Density-matrix bounds for AuS as its bond stretches, (11e, 7o)

The bond length is set to r = 1.9, 2.21, 2.7, 3.2, 3.8, 4.4 and 5.5 Å. At each point H is the Coulomb Hamiltonian of 11 electrons in the 7 natural orbitals of a ²B₂ CASSCF/def2-SVP (core potential on Au) solution, with 12 inner orbitals (6 a₁, 1 a₂, 3 b₁, 2 b₂) kept full. This finite model is defined by its integrals in double precision, and its lower bounds say nothing about the continuum.

Orbitals at 2.21 Å (C2v labels; main atomic weights):
1 (b₁): π*; Au 5d 62%, S 3p 37%
2 (a₁): mainly s (σ); S 3s 85%, Au 5d 14%
3 (a₁): σ*; Au 5d 74%, Au 6s 14%
4 (b₂): Au 5dπ
5 (a₁): σ; S 3p 72%, Au 6s 20%
6 (b₂): S 3pπ
7 (a₁): σ*; Au 6s 59%, S 3p 25%

E(r) is H's lowest doublet eigenvalue, in millihartree (mEh) from −532.173 hartree. The correlation energy will mean its depth below Φ, the high-spin determinant of these orbitals with most weight in that state. How do the lower bounds hold up along this path, and what do they prove about its shape?

Energy bounds are rounded outwards (lower ones down, upper ones up). The gaps and percentages that follow come from the printed numbers, and are rounded up where marked ≤.

⟨H⟩ is linear in the one- and two-electron density matrices (the moments), so its minimum under conditions that every state obeys is a lower bound, here certified in interval arithmetic. The minimizing moments are called the optimum. With annihilators a, occupations n = a†a and their total N, ⟨B†B⟩ ≥ 0 for any linear combination B of monomials aa (D), a†a† (Q) or a†a (G). For aaa (T1) or a†aa (T2), the three-electron terms cancel in ⟨B†B + BB†⟩ ≥ 0. With S_z = S = 1/2, the sum rules are ⟨X(N↑ − 6)⟩ = ⟨X(N↓ − 5)⟩ = ⟨XS₊⟩ = 0 for X = 1 or a†a.

Full CI gives the trial state Ψ (²B₂), which is numerically exact, so the gaps below are the lower bounds' own slack.
r | natural occupations | weight of Φ | correlation energy | E ≤
1.9 Å | 2.00 2.00 2.00 1.99 1.97 1.01 0.03 | 0.98 | 21.3 | 46.078
2.21 Å | 2.00 2.00 2.00 1.99 1.96 1.01 0.04 | 0.97 | 19.7 | −19.434
2.7 Å | 2.00 2.00 2.00 2.00 1.89 1.00 0.12 | 0.93 | 26.9 | −9.804
3.2 Å | 2.00 2.00 2.00 2.00 1.64 1.00 0.37 | 0.78 | 52.3 | 12.010
3.8 Å | 2.00 2.00 2.00 2.00 1.31 1.00 0.69 | 0.56 | 91.6 | 22.421
4.4 Å | 2.00 2.00 2.00 2.00 1.15 1.00 0.85 | 0.45 | 121 | 25.011
5.5 Å | 2.00 2.00 2.00 2.00 1.04 1.00 0.96 | 0.39 | 152 | 25.952
At 3.8 Å, 4.4 Å and 5.5 Å, Φ is a poor reference. It may lie well above the Hartree–Fock determinant, which would make the relative gaps there look smaller.

Lower bounds, with each gap as a share of the correlation energy:
r | DQ | DQG | DQG+T1 | DQG+T1+T2
1.9 Å | 18.6 (129%) | 45.714 (1.7%) | 45.905 (0.81%) | 46.077 (≤ 0.0047%)
2.21 Å | −47.9 (144%) | −19.897 (2.4%) | −19.650 (1.1%) | −19.435 (≤ 0.0051%)
2.7 Å | −40.8 (115%) | −9.997 (0.72%) | −9.940 (0.51%) | −9.805 (≤ 0.0038%)
3.2 Å | −31.6 (83%) | 11.944 (0.13%) | 11.948 (0.12%) | 12.009 (≤ 0.0020%)
3.8 Å | −39.3 (67%) | 22.401 (0.022%) | 22.401 (0.022%) | 22.420 (≤ 0.0011%)
4.4 Å | −48.0 (60%) | 25.004 (0.0058%) | 25.004 (0.0058%) | 25.010 (≤ 0.00083%)
5.5 Å | −57.0 (55%) | 25.951 (≤ 0.00066%) | 25.951 (≤ 0.00066%) | 25.951 (≤ 0.00066%)
mean seconds | 0.3 | 0.6 | 1.1 | 5.5

Next is the DQG optimum, uncertified. An eigenvalue is the least value of a condition's mean square over B with coefficients of norm 1 (– if above −10⁻⁵). Points where its gap is at most 0.002 mEh are left out.
r | DQG gap | largest difference from Ψ's occupations | T1 eigenvalue | T2 eigenvalue | gap closed by T1
1.9 Å | 0.364 | 0.0016 | −0.0014 | −0.0018 | 52%
2.21 Å | 0.463 | 0.0032 | −0.0028 | −0.0034 | 53%
2.7 Å | 0.193 | 0.0025 | −0.0015 | −0.0020 | 30%
3.2 Å | 0.066 | 0.0007 | −0.00015 | −0.00052 | 6.1%
3.8 Å | 0.020 | 0.0004 | – | −0.00014 | 0%
4.4 Å | 0.007 | 0.0003 | – | −0.00004 | 0%

At 2.21 Å, where the DQG gap is largest in mEh, Ψ has the leading weights |2222210⟩ 0.974, |2222012⟩ 0.014, |2221121⟩ 0.0063 (digits are occupations of that point's natural orbitals, in order). The DQG optimum violates T2, for example on orbitals 4 [Au 5dπ], 5 [σ] and 7 [σ*]. Take B₁ = a†₇↑a₅↓a₄↓ and B₂ = a†₅↑a₇↓a₄↓ (braces are anticommutators).
rounded mean of | Ψ | DQG
{B₁†, B₁} = n₄↓n₅↓(1−n₇↑) + (1−n₄↓)(1−n₅↓)n₇↑ = n₇↑ + n₄↓n₅↓ − n₄↓n₇↑ − n₅↓n₇↑ | 0.9739 | 0.9728
{B₂†, B₂} = n₄↓(1−n₅↑)n₇↓ + (1−n₄↓)n₅↑(1−n₇↓) | 0.0141 | 0.0133
{B₁†, B₂} = −[n₄↓ + (1−n₄↓)]a†₅↑a†₅↓a₇↓a₇↑ = −a†₅↑a†₅↓a₇↓a₇↑ | 0.1166 | 0.1177
In the last column the cross term's size exceeds the Cauchy–Schwarz limit √(0.9728×0.0133) = 0.1137. For B = B₁ − 8B₂, ⟨B†B + BB†⟩ = 0.9728 + 64×0.0133 − 16×0.1177 = −0.0592, against 0.0107 in Ψ. Alone, this 2×2 block gives E ≥ −19.859, closing 8.2% of the gap.

That optimum also violates T1, for example on orbitals 5 [σ], 6 [S 3pπ] and 7 [σ*]. Take B₁ = a₇↓a₇↑a₆↓, B₂ = a₆↓a₅↓a₅↑ and B₃ = a₇↓a₆↓a₅↑.
rounded mean of | Ψ | DQG
{B₁†, B₁} = n₆↓n₇↑n₇↓ + (1−n₆↓)(1−n₇↑)(1−n₇↓) = 1 − n₆↓ − n₇↑ − n₇↓ + n₆↓n₇↑ + n₆↓n₇↓ + n₇↑n₇↓ | 0.9738 | 0.9736
{B₂†, B₂} = n₅↑n₅↓n₆↓ + (1−n₅↑)(1−n₅↓)(1−n₆↓) | 0.0148 | 0.0146
{B₃†, B₃} = n₅↑n₆↓n₇↓ + (1−n₅↑)(1−n₆↓)(1−n₇↓) | 0.0034 | 0.0050
{B₁†, B₂} = [n₆↓ + (1−n₆↓)]a†₇↑a†₇↓a₅↓a₅↑ = a†₇↑a†₇↓a₅↓a₅↑ | −0.1166 | −0.1177
{B₁†, B₃} = −[n₆↓n₇↓ − (1−n₆↓)(1−n₇↓)]a†₇↑a₅↑ = (1 − n₆↓ − n₇↓)a†₇↑a₅↑ | −0.0202 | −0.0183
{B₂†, B₃} = −[n₅↑n₆↓ − (1−n₅↑)(1−n₆↓)]a†₅↓a₇↓ = (1 − n₅↑ − n₆↓)a†₅↓a₇↓ | 0.0022 | −0.0002
For B = B₁ + 7B₂ + 3B₃, the last column gives ⟨B†B + BB†⟩ = 0.9736 + 49×0.0146 + 9×0.0050 − 14×0.1177 − 6×0.0183 − 42×0.0002 = −0.0320, against 0.0684 in Ψ. Alone, this 3×3 block gives E ≥ −19.887, closing 2.2% of the gap.

One point's lower bound and another's upper bound enclose E(5.5 Å) − E(2.21 Å), which the trial energies put at 45.386.
conditions | at least | at most | width over that
DQG | 25.951 − (−19.434) = 45.385 | 25.952 − (−19.897) = 45.849 | 1.0%
DQG+T1 | 25.951 − (−19.434) = 45.385 | 25.952 − (−19.650) = 45.602 | 0.48%
DQG+T1+T2 | 25.951 − (−19.434) = 45.385 | 25.952 − (−19.435) = 45.387 | 0.0044%
DQG proves that 2.21 Å is the lowest of these points in this orbital space, whereas DQ cannot rule out 2.7 Å, 3.2 Å, 3.8 Å, 4.4 Å or 5.5 Å.